What an optimal T2′ certificate looks like

Example 1: H₂B···H···SH with H1 1.39 Å from B and 1.56 Å from S (doublet), in 6-31+G

The reacting complex H₂B···H···SH, with H1 1.39 Å from B and 1.56 Å from S, in a straight line. Its nuclei are fixed at these points, in Å:
H1 0.039 −0.628 0
B 0.009 −2.018 0
H3 1.004 −2.622 0
H4 −1.012 −2.578 0
S 0.073 0.931 0
H6 −1.251 1.015 0
We keep 13 electrons in 32 delocalized ROHF/6-31+G orbitals of the doublet, and freeze 12 core electrons. They are named by their main parts. Filled in Hartree–Fock: 1 = σ(B–H1–S) + s(S) + σ(S–H6), 2 = σ(B–H1–S) + σ(B–H3) + σ(B–H4), 3 = σ(B–H1–S) − σ(B–H3) − σ(B–H4) − σ(S–H6), 4 = σ(B–H3) − σ(B–H4), 5 = σ(B–H1–S) − s(S) + σ(S–H6), 6 = pz(S). Half filled: 7 = sp(B) + p(S). Empty: 8 = pz(B), 9 = σ*(S–H6), 10 = σ*(H1–B) − σ*(B–H3) − σ*(B–H4), 11 = σ*(H1–B) + σ*(B–H3) + σ*(B–H4), 12 = σ*(B–H3) − σ*(B–H4). Outer (empty, and beyond the valence shells): 13 = s on H1; 14–21 = s, s, px, py, pz, px, py, pz on B; 22 = s on H3; 23 = s on H4; 24–31 = s, s, px, py, pz, px, py, pz on S; 32 = s on H6.

H is the Hamiltonian in these orbitals, defined by its integrals rounded to doubles, and E₀ is its lowest doublet energy, in this finite basis and not the continuum. Energies are in millihartree, measured from the Hartree–Fock energy, rounded to −424.36210 hartree. Hartree–Fock means the solution that our iterations reach, which need not be the lowest. Bounds are proved, rounding errors included, and other numbers are only computed. The bounds are rounded outwards, and the windows between them come from the printed numbers. A solve can stop short of its optimum, usually by under 0.1 millihartree, so two solves of the same program can differ slightly.

A lower bound L comes from a semidefinite program that writes H − L as a sum of squares, plus terms that vanish at this electron number and spin. The P, Q and G conditions supply the squares O†O in which O is a sum of terms a_p a_q (P), of terms a†_p a†_q (Q), or of terms a†_p a_q and a constant (G). The T2′ condition supplies (C + u)†(C + u) + (C + v)(C + v)†, whose three-body parts cancel. Here C is a sum of cubic terms a†_p a_q a_r, and u and v are sums of single annihilators. We take the state with S_z = S, and use the terms of T2′ that change S_z by ½. The dual program minimizes the energy over one- and two-electron density matrices that give the vanishing terms a zero mean and no allowed square a negative one. No real state need have these relaxed density matrices. A square's mean is a quadratic form in its coefficients, so each condition says that this form's matrix has no negative eigenvalue. To write it, we normal-order the terms with respect to Hartree–Fock, and count distinct products of spin-orbital operators as orthonormal.

An upper bound comes from a trial state, for which we try two or more choices of orbitals and starting point, suggested by a rough solve with T2′, and keep the most promising. Apart from the bound, we compute the state's second-order perturbation correction, from a random sample of its terms if there are too many to sum. After the rough solve, each solve starts near the trial state's density matrices or from an earlier solution, so a relaxed value that hardly affects the lower bound can stay too close to the trial state's.

A selected-CI trial state of about 1 million determinants in localized orbitals gives E₀ ≤ −142.1, and second-order perturbation theory would lower its energy by 0.69. P, Q and G give E₀ ≥ −182.9, so the window between the bounds is 40.8 wide. Adding T2′ gives E₀ ≥ −143.9, a window of 1.8.

Where the energy is. The pair energy of two occupied orbitals is the mean of the terms of H that move an electron from each into the empty orbitals.
pair (a selection) | in the trial state | relaxed, with P, Q and G | relaxed, with T2′ too
2,2 | −8.4 | −12.0 | −8.5
2,3 | −5.6 | −7.6 | −5.7
2,4 | −11.3 | −13.5 | −11.4
3,3 | −6.8 | −8.4 | −6.9
3,5 | −9.6 | −10.9 | −9.7
4,4 | −12.2 | −14.2 | −12.3
5,5 | −7.6 | −9.0 | −7.7

Where the slack is. The certificate isn't unique, since a conserved quantity such as N̂ times an annihilator can be moved between C and u and v. We move all of those out of C, which makes its coefficients traceless. A block's weight is the sum of its squared coefficients, its rank counts its orthogonal squares that weigh over 1 millihartree, and its slack is the mean of its squares in the trial state. The slacks add up to the window, apart from rounding. With T2′, the ranks can depend on how many squares our solver starts with, and need not be what the optimum requires. With P, Q and G alone:
block | rank | weight | slack
same-spin P | 545 | 27000 | 3.06
opposite-spin P | 610 | 37000 | 5.48
same-spin Q | 3 | 44 | 0.19
opposite-spin Q | 17 | 1600 | 3.56
spin-conserving G | 273 | 27000 | 22.57
spin-flip G | 210 | 10000 | 5.81
With T2′:
block | rank | weight | slack
same-spin P | 310 | 11000 | 0.01
opposite-spin P | 268 | 16000 | 0.04
same-spin Q | 0 | under 1 | 0.00
opposite-spin Q | 4 | 260 | 0.04
spin-conserving G | 55 | 1700 | 0.12
spin-flip G | 65 | 1100 | 0.01
T2′ | 77 | 33000 | 1.49

Dressed annihilators. The Hartree–Fock state is annihilated by a_s if s is empty and by a†_s if s is filled. So call a_s the leading term of s, in u if s is empty and in v if it is filled. Let Z be the Gram matrix of the T2′ squares' coefficients, and let W be its block on the leading terms. Column s of Z W⁻¹ defines a square τ_s with the coefficient 1 on the leading term of s and 0 on the other leading terms. Here W is nearly singular, so in forming the τ_s we don't count the leading term of 8↑. With no repulsion, W could be f − μ on the empty orbitals and μ − f on the filled ones, for the Fock matrix f and a Fermi level μ. The table compares them, for the valence orbitals and one outer orbital of each type. It then gives, in thousandths, the trial state's mean of the leading term's square alone (n_s or 1 − n_s, for one spin), its mean of τ_s, and the mean of τ_s at the relaxed density matrices of P, Q and G, where a negative value is a violation. We start the solver with each W_ss near |f_ss − μ|. We stop it once the bound has settled, so a W_ss that hardly affects the bound can still be well off its optimal value.
orbital (a selection) | f_ss | W_ss | leading term alone | τ_s | τ_s, relaxed
1↑ | −997 | 638 | 6.0 | 0.08 | −4.2
1↓ | −941 | 562 | 7.7 | 0.12 | −6.9
2↑ | −746 | 408 | 12.5 | 0.17 | −9.2
2↓ | −711 | 345 | 16.4 | 0.24 | −14.1
3↑ | −604 | 283 | 15.1 | 0.20 | −7.4
3↓ | −550 | 217 | 22.6 | 0.33 | −13.2
4↑ | −538 | 210 | 14.7 | 0.24 | −6.1
4↓ | −528 | 169 | 15.4 | 0.33 | −6.7
5↑ | −519 | 213 | 15.4 | 0.21 | −6.4
5↓ | −472 | 146 | 20.2 | 0.37 | −9.6
6↑ | −386 | 94 | 10.3 | 0.34 | −2.9
6↓ | −369 | 38 | 12.1 | 0.76 | 24.7
7↑ | −335 | 41 | 19.8 | 0.92 | 12.0
7↓ | 36 | 23 | 18.7 | 1.81 | −4.8
8↑ | 82 | 9 | 7.1 | – | –
8↓ | 97 | 57 | 7.5 | 0.41 | 0.7
9↑ | 349 | 284 | 16.8 | 0.14 | −5.4
9↓ | 365 | 323 | 15.3 | 0.11 | −4.5
10↑ | 534 | 440 | 17.2 | 0.14 | −9.8
10↓ | 588 | 486 | 10.0 | 0.08 | −3.4
11↑ | 614 | 503 | 10.3 | 0.09 | −3.8
11↓ | 634 | 540 | 8.2 | 0.07 | −2.6
12↑ | 651 | 535 | 9.8 | 0.10 | −3.5
12↓ | 671 | 576 | 8.1 | 0.07 | −1.7
13↑ | 1267 | 1155 | 2.0 | 0.03 | −0.6
14↑ | 492 | 449 | 1.4 | 0.04 | 0.0
16↑ | 436 | 404 | 2.5 | 0.06 | −0.7
24↑ | 428 | 396 | 3.5 | 0.05 | −0.7
26↑ | 360 | 349 | 2.3 | 0.05 | −0.5

Off the diagonal, for spin up:
orbitals (a selection) | f_st | W_st
3,7 (occupied) | 22 | −26
1,7 (occupied) | 18 | −16
2,7 (occupied) | −17 | 14
3,5 (occupied) | −15 | 7
14,15 (empty) | −308 | −263
9,32 (empty) | 303 | 254
12,22 (empty) | 294 | 242
12,23 (empty) | −293 | −242

Double excitations. If the state has the amplitude t on the excitation i↑ j↓ → a↑ b↓, then to first order τ_a needs the term −t a†_b↓ a_j↓ a_i↑ and τ_i the term t a†_j↓ a_b↓ a_a↑, in order to vanish on it. First-order perturbation theory with the diagonal of f gives t = −(ai|bj)/Δ, where Δ = f_aa + f_bb − f_ii − f_jj. The trial state's counterpart is ⟨a†_a↑ a†_b↓ a_j↓ a_i↑⟩.
i,j → a,b (a selection) | (ai|bj) | Δ | first-order t | trial state | coefficient in τ_a | in τ_i
1,1 → 9,9 | 61 | 2652 | −0.023 | −0.025 | 0.023 | −0.027
2,2 → 8,8 | 59 | 1636 | −0.036 | −0.054 | – | −0.054
2,2 → 11,11 | 54 | 2705 | −0.020 | −0.025 | 0.025 | −0.021
2,4 → 10,12 | −46 | 2479 | 0.019 | 0.024 | −0.023 | 0.020
3,3 → 9,9 | 54 | 1868 | −0.029 | −0.041 | 0.041 | −0.040
3,3 → 10,10 | 53 | 2276 | −0.023 | −0.032 | 0.035 | −0.026
4,2 → 12,7 | 34 | 1936 | −0.018 | −0.025 | 0.027 | −0.026
4,2 → 12,10 | −46 | 2488 | 0.018 | 0.026 | −0.027 | 0.019
4,4 → 11,11 | 61 | 2314 | −0.026 | −0.034 | 0.035 | −0.031
4,4 → 12,12 | 95 | 2388 | −0.040 | −0.054 | 0.056 | −0.039
5,3 → 9,9 | −53 | 1783 | 0.030 | 0.042 | −0.043 | 0.046
5,5 → 9,9 | 74 | 1705 | −0.043 | −0.061 | 0.064 | −0.066
6,6 → 24,24 | 33 | 1620 | −0.020 | −0.026 | 0.027 | −0.023
6,6 → 28,28 | 55 | 1488 | −0.037 | −0.042 | 0.040 | −0.029
7,2 → 8,8 | 20 | 1225 | −0.016 | −0.032 | – | −0.023
7,2 → 10,7 | −22 | 1616 | 0.014 | 0.023 | −0.023 | 0.033
7,3 → 10,7 | −42 | 1455 | 0.029 | 0.046 | −0.046 | 0.057
7,3 → 11,7 | −23 | 1535 | 0.015 | 0.025 | −0.025 | 0.027
7,5 → 10,7 | −32 | 1377 | 0.023 | 0.038 | −0.039 | 0.048

Other terms. These are the largest coefficients of a†_p↓ a_q↓ a_r↑ in some of the τ_s for spin up. Before each we give the integral (sr|pq), to which its product with a†_s contributes.

τ_7:
p,q,r | (sr|pq) | coefficient
18,10,8 | 11 | −0.25
12,12,10 | −82 | 0.24
18,8,10 | 33 | −0.24
8,8,10 | −78 | 0.20
19,19,7 | 147 | 0.20
6,6,10 | 68 | −0.19
10,3,13 | −11 | 0.19
10,2,13 | −2 | 0.18

τ_9:
p,q,r | (sr|pq) | coefficient
32,32,9 | 463 | 0.16
9,9,9 | 513 | 0.15
32,32,5 | −106 | −0.12
32,32,3 | 95 | 0.11
32,9,32 | 87 | 0.10
32,9,9 | 106 | 0.09
5,9,5 | 74 | 0.09
1,5,5 | −49 | −0.09

How the squares rebuild H. The term a†_s↑ a†_p↓ a_q↓ a_r↑ has the coefficient (sr|pq) in H. The T2′ squares supply it through products of a cubic term with a single operator from u or v, which can carry any of the four indices, and through products of two cubic terms. Up to rounding, the parts in each row add up to the integral.
integral (a selection) | value | single s | single r | single p | single q | two cubic terms | P | Q and G
(1,6|1,6) | 80 | 11 | 3 | 16 | 2 | 0 | 0 | 47
(1,7|1,7) | 57 | 21 | 1 | 24 | 2 | 1 | 0 | 7
(2,3|10,11) | 64 | 22 | 13 | 4 | 4 | 21 | 0 | 0
(2,4|2,4) | 117 | 20 | 21 | 20 | 23 | 10 | 1 | 21
(2,4|11,4) | −63 | −4 | −9 | −35 | −10 | −3 | 0 | −1
(2,4|11,12) | 68 | 25 | 19 | 2 | 5 | 17 | 1 | −1
(4,12|4,12) | 95 | 9 | 29 | 8 | 30 | 4 | 8 | 7
(5,9|5,9) | 74 | 13 | 18 | 11 | 19 | 6 | 3 | 5
(8,18|8,18) | 82 | 0 | 22 | 0 | 20 | 9 | 28 | 3
(9,32|9,32) | 87 | 2 | 35 | 2 | 33 | −1 | 16 | 0

Example 2: H₆⁻ on a square lattice with spacing 0.95 Å (quartet), in def2-SVP

The definitions and methods carry over from above, with every symbol now referring to this example.

H₆⁻, on the sites (0,1), (1,1), (1,2), (2,1), (3,0), (3,1) of a square lattice with spacing 0.95 Å. Its nuclei are fixed at these points, in Å:
H1 −0.501 −1.502 0
H2 −0.2 −0.601 0
H3 0.701 −0.901 0
H4 0.1 0.3 0
H5 −0.501 1.502 0
H6 0.401 1.202 0
We keep all 7 electrons in 30 localized ROHF/def2-SVP orbitals of the quartet. Filled in Hartree–Fock: 1 = σ(H1–H2–H3), 2 = σ(H4–H6–H5). Half filled: 3 = s(H1) − s(H4) + s(H6), 4 = σ*(H2–H3), 5 = σ*(H5–H6). Empty: 6 = σ*(H2–H4–H6). Outer (empty, and beyond the valence shells): 7–10 = s, px, py, pz on H1; 11–14 = s, px, py, pz on H2; 15–18 = s, px, py, pz on H3; 19–22 = s, px, py, pz on H4; 23–26 = s, px, py, pz on H5; 27–30 = s, px, py, pz on H6.

H is the Hamiltonian in these orbitals, defined by its integrals rounded to doubles, and E₀ is its lowest quartet energy, in this finite basis and not the continuum. Energies are in millihartree, measured from the Hartree–Fock energy, rounded to −2.98220 hartree.

A selected-CI trial state of about 1 million determinants in localized orbitals gives E₀ ≤ −116.46, and second-order perturbation theory would lower its energy by 0.04. P, Q and G give E₀ ≥ −127.95, so the window between the bounds is 11.49 wide. Adding T2′ gives E₀ ≥ −116.76, a window of 0.30.

Where the energy is.
pair (a selection) | in the trial state | relaxed, with P, Q and G | relaxed, with T2′ too
1,1: σ(H1–H2–H3), σ(H1–H2–H3) | −15.9 | −17.9 | −16.0
1,2: σ(H1–H2–H3), σ(H4–H6–H5) | −4.1 | −4.6 | −4.2
1,3: σ(H1–H2–H3), [s(H1) − s(H4) + s(H6)] | −8.7 | −9.2 | −8.7
1,4: σ(H1–H2–H3), σ*(H2–H3) | −9.1 | −9.8 | −9.1
1,5: σ(H1–H2–H3), σ*(H5–H6) | −1.4 | −1.6 | −1.4
2,2: σ(H4–H6–H5), σ(H4–H6–H5) | −17.7 | −19.3 | −17.8
2,3: σ(H4–H6–H5), [s(H1) − s(H4) + s(H6)] | −4.9 | −5.2 | −4.9
2,4: σ(H4–H6–H5), σ*(H2–H3) | −2.3 | −2.5 | −2.3
2,5: σ(H4–H6–H5), σ*(H5–H6) | −10.6 | −11.2 | −10.7
3,4: [s(H1) − s(H4) + s(H6)], σ*(H2–H3) | −2.0 | −2.4 | −2.0
3,5: [s(H1) − s(H4) + s(H6)], σ*(H5–H6) | −1.5 | −2.0 | −1.5

Where the slack is. With P, Q and G alone:
block | rank | weight | slack
same-spin P | 651 | 94000 | 1.74
opposite-spin P | 677 | 100000 | 1.79
same-spin Q | 0 | under 1 | 0.00
opposite-spin Q | 5 | 650 | 0.58
spin-conserving G | 156 | 58000 | 5.68
spin-flip G | 162 | 28000 | 1.69
With T2′:
block | rank | weight | slack
same-spin P | 283 | 16000 | 0.00
opposite-spin P | 249 | 23000 | 0.01
same-spin Q | 0 | under 1 | 0.00
opposite-spin Q | 0 | under 1 | 0.00
spin-conserving G | 26 | 1400 | 0.03
spin-flip G | 39 | 590 | 0.00
T2′ | 76 | 86000 | 0.25

Dressed annihilators.
orbital (a selection) | f_ss | W_ss | leading term alone | τ_s | τ_s, relaxed
1↑ σ(H1–H2–H3) | −576 | 651 | 12.5 | 0.03 | −4.0
1↓ σ(H1–H2–H3) | −406 | 239 | 25.2 | 0.11 | −6.3
2↑ σ(H4–H6–H5) | −457 | 550 | 13.7 | 0.03 | −3.6
2↓ σ(H4–H6–H5) | −323 | 166 | 25.8 | 0.14 | −1.2
3↑ s(H1) − s(H4) + s(H6) | −55 | 213 | 15.6 | 0.08 | −2.3
3↓ s(H1) − s(H4) + s(H6) | 375 | 143 | 11.9 | 0.05 | −2.5
4↑ σ*(H2–H3) | −44 | 198 | 10.8 | 0.06 | −1.3
4↓ σ*(H2–H3) | 403 | 168 | 4.9 | 0.02 | −0.3
5↑ σ*(H5–H6) | −1 | 162 | 10.9 | 0.08 | 2.0
5↓ σ*(H5–H6) | 415 | 191 | 5.5 | 0.03 | −1.0
6↑ σ*(H2–H4–H6) | 988 | 391 | 15.2 | 0.16 | −5.1
6↓ σ*(H2–H4–H6) | 1111 | 723 | 6.7 | 0.01 | −1.0
7↑ outer s(H1) | 851 | 351 | 5.3 | 0.08 | 0.0
8↑ outer px(H1) | 2115 | 1507 | 1.3 | 0.00 | −0.1

Off the diagonal, for spin up:
orbitals (a selection) | f_st | W_st
1,2 (occupied) | −92 | 73
3,5 (occupied) | −76 | 59
3,4 (occupied) | −45 | 36
2,3 (occupied) | 34 | −24
13,21 (empty) | 682 | 673
9,13 (empty) | 562 | 550
24,28 (empty) | 545 | 525
12,16 (empty) | 510 | 493

Double excitations.
i,j → a,b (a selection) | (ai|bj) | Δ | first-order t | trial state | coefficient in τ_a | in τ_i
1,1 → 6,6: σ(H1–H2–H3), σ(H1–H2–H3) → σ*(H2–H4–H6), σ*(H2–H4–H6) | 79 | 3081 | −0.026 | −0.035 | 0.037 | −0.032
1,1 → 7,3: σ(H1–H2–H3), σ(H1–H2–H3) → outer s(H1), [s(H1) − s(H4) + s(H6)] | −38 | 2208 | 0.017 | 0.023 | −0.027 | 0.024
1,1 → 15,4: σ(H1–H2–H3), σ(H1–H2–H3) → outer s(H3), σ*(H2–H3) | 46 | 2321 | −0.020 | −0.026 | 0.028 | −0.023
1,1 → 15,15: σ(H1–H2–H3), σ(H1–H2–H3) → outer s(H3), outer s(H3) | 47 | 2961 | −0.016 | −0.020 | 0.026 | −0.015
2,2 → 6,6: σ(H4–H6–H5), σ(H4–H6–H5) → σ*(H2–H4–H6), σ*(H2–H4–H6) | 68 | 2879 | −0.024 | −0.033 | 0.032 | −0.033
2,2 → 23,5: σ(H4–H6–H5), σ(H4–H6–H5) → outer s(H5), σ*(H5–H6) | −52 | 2135 | 0.024 | 0.032 | −0.034 | 0.029
2,2 → 23,23: σ(H4–H6–H5), σ(H4–H6–H5) → outer s(H5), outer s(H5) | 60 | 2752 | −0.022 | −0.029 | 0.035 | −0.022
2,2 → 27,27: σ(H4–H6–H5), σ(H4–H6–H5) → outer s(H6), outer s(H6) | 65 | 2642 | −0.025 | −0.031 | 0.045 | −0.026
3,1 → 6,3: [s(H1) − s(H4) + s(H6)], σ(H1–H2–H3) → σ*(H2–H4–H6), [s(H1) − s(H4) + s(H6)] | −49 | 1824 | 0.027 | 0.044 | −0.052 | 0.048
3,1 → 7,7: [s(H1) − s(H4) + s(H6)], σ(H1–H2–H3) → outer s(H1), outer s(H1) | 45 | 2257 | −0.020 | −0.025 | 0.034 | −0.009
3,2 → 6,3: [s(H1) − s(H4) + s(H6)], σ(H4–H6–H5) → σ*(H2–H4–H6), [s(H1) − s(H4) + s(H6)] | 25 | 1741 | −0.014 | −0.033 | 0.029 | −0.030
4,1 → 15,3: σ*(H2–H3), σ(H1–H2–H3) → outer s(H3), [s(H1) − s(H4) + s(H6)] | −27 | 1761 | 0.015 | 0.023 | −0.025 | 0.019
4,1 → 15,4: σ*(H2–H3), σ(H1–H2–H3) → outer s(H3), σ*(H2–H3) | −29 | 1789 | 0.016 | 0.019 | −0.019 | 0.008
4,1 → 15,15: σ*(H2–H3), σ(H1–H2–H3) → outer s(H3), outer s(H3) | −50 | 2429 | 0.021 | 0.027 | −0.034 | 0.010
5,2 → 6,3: σ*(H5–H6), σ(H4–H6–H5) → σ*(H2–H4–H6), [s(H1) − s(H4) + s(H6)] | −21 | 1687 | 0.012 | 0.022 | −0.022 | 0.028
5,2 → 6,6: σ*(H5–H6), σ(H4–H6–H5) → σ*(H2–H4–H6), σ*(H2–H4–H6) | −35 | 2423 | 0.014 | 0.021 | −0.025 | 0.025

Other terms.

τ_1, led by σ(H1–H2–H3):
p,q,r | (sr|pq) | coefficient
14,14,6: outer pz(H2), outer pz(H2), σ*(H2–H4–H6) | 145 | −0.12
12,12,6: outer px(H2), outer px(H2), σ*(H2–H4–H6) | 145 | −0.09
8,8,3: outer px(H1), outer px(H1), [s(H1) − s(H4) + s(H6)] | 125 | −0.08
10,10,3: outer pz(H1), outer pz(H1), [s(H1) − s(H4) + s(H6)] | 128 | −0.08
12,12,1: outer px(H2), outer px(H2), σ(H1–H2–H3) | 626 | −0.08
9,9,3: outer py(H1), outer py(H1), [s(H1) − s(H4) + s(H6)] | 125 | −0.08
14,14,1: outer pz(H2), outer pz(H2), σ(H1–H2–H3) | 623 | −0.08
13,13,1: outer py(H2), outer py(H2), σ(H1–H2–H3) | 644 | −0.07

τ_2, led by σ(H4–H6–H5):
p,q,r | (sr|pq) | coefficient
30,30,2: outer pz(H6), outer pz(H6), σ(H4–H6–H5) | 605 | −0.12
28,28,2: outer px(H6), outer px(H6), σ(H4–H6–H5) | 615 | −0.12
29,29,2: outer py(H6), outer py(H6), σ(H4–H6–H5) | 603 | −0.10
22,22,6: outer pz(H4), outer pz(H4), σ*(H2–H4–H6) | −115 | 0.08
6,21,2: σ*(H2–H4–H6), outer py(H4), σ(H4–H6–H5) | −62 | 0.08
30,30,6: outer pz(H6), outer pz(H6), σ*(H2–H4–H6) | 71 | −0.07
20,20,6: outer px(H4), outer px(H4), σ*(H2–H4–H6) | −112 | 0.07
30,2,30: outer pz(H6), σ(H4–H6–H5), outer pz(H6) | 85 | −0.07

τ_4, led by σ*(H2–H3):
p,q,r | (sr|pq) | coefficient
18,18,4: outer pz(H3), outer pz(H3), σ*(H2–H3) | 516 | −0.25
18,18,1: outer pz(H3), outer pz(H3), σ(H1–H2–H3) | −129 | 0.24
16,16,1: outer px(H3), outer px(H3), σ(H1–H2–H3) | −124 | 0.24
17,17,4: outer py(H3), outer py(H3), σ*(H2–H3) | 516 | −0.21
16,16,4: outer px(H3), outer px(H3), σ*(H2–H3) | 529 | −0.20
15,15,4: outer s(H3), outer s(H3), σ*(H2–H3) | 433 | −0.18
17,17,1: outer py(H3), outer py(H3), σ(H1–H2–H3) | −126 | 0.18
15,4,15: outer s(H3), σ*(H2–H3), outer s(H3) | 91 | −0.16

τ_5, led by σ*(H5–H6):
p,q,r | (sr|pq) | coefficient
26,26,5: outer pz(H5), outer pz(H5), σ*(H5–H6) | 492 | −0.30
26,2,26: outer pz(H5), σ(H4–H6–H5), outer pz(H5) | 56 | −0.27
25,25,5: outer py(H5), outer py(H5), σ*(H5–H6) | 495 | −0.25
28,28,2: outer px(H6), outer px(H6), σ(H4–H6–H5) | −79 | 0.25
23,23,5: outer s(H5), outer s(H5), σ*(H5–H6) | 425 | −0.24
26,26,2: outer pz(H5), outer pz(H5), σ(H4–H6–H5) | 125 | −0.22
24,24,5: outer px(H5), outer px(H5), σ*(H5–H6) | 505 | −0.20
30,30,2: outer pz(H6), outer pz(H6), σ(H4–H6–H5) | −80 | 0.19

How the squares rebuild H.
integral (a selection) | value | single s | single r | single p | single q | two cubic terms | P | Q and G
(1,3|1,3) | 83 | 39 | 3 | 14 | 13 | 12 | 1 | 1
(1,10|3,10) | 53 | 10 | 19 | 0 | 22 | 0 | 1 | 1
(1,14|1,14) | 87 | 11 | 29 | 4 | 34 | 0 | 5 | 3
(2,5|2,5) | 85 | 31 | 4 | 9 | 25 | 13 | 1 | 3
(2,26|5,26) | 56 | 11 | 21 | 0 | 21 | 1 | 1 | 1
(2,30|2,30) | 85 | 9 | 31 | 2 | 36 | 2 | 3 | 2
(4,15|4,15) | 91 | 11 | 28 | 0 | 38 | 4 | 10 | 1
(5,23|5,23) | 84 | 7 | 28 | 0 | 37 | 4 | 9 | 0
(5,24|23,24) | −54 | −7 | −24 | 0 | −27 | 2 | 0 | 1
(5,25|23,25) | −53 | −3 | −18 | 0 | −30 | 2 | −5 | 1
(6,20|6,20) | 65 | 0 | 25 | −1 | 22 | −5 | 24 | 0
(6,21|6,21) | 63 | 1 | 34 | 1 | 22 | −12 | 19 | −1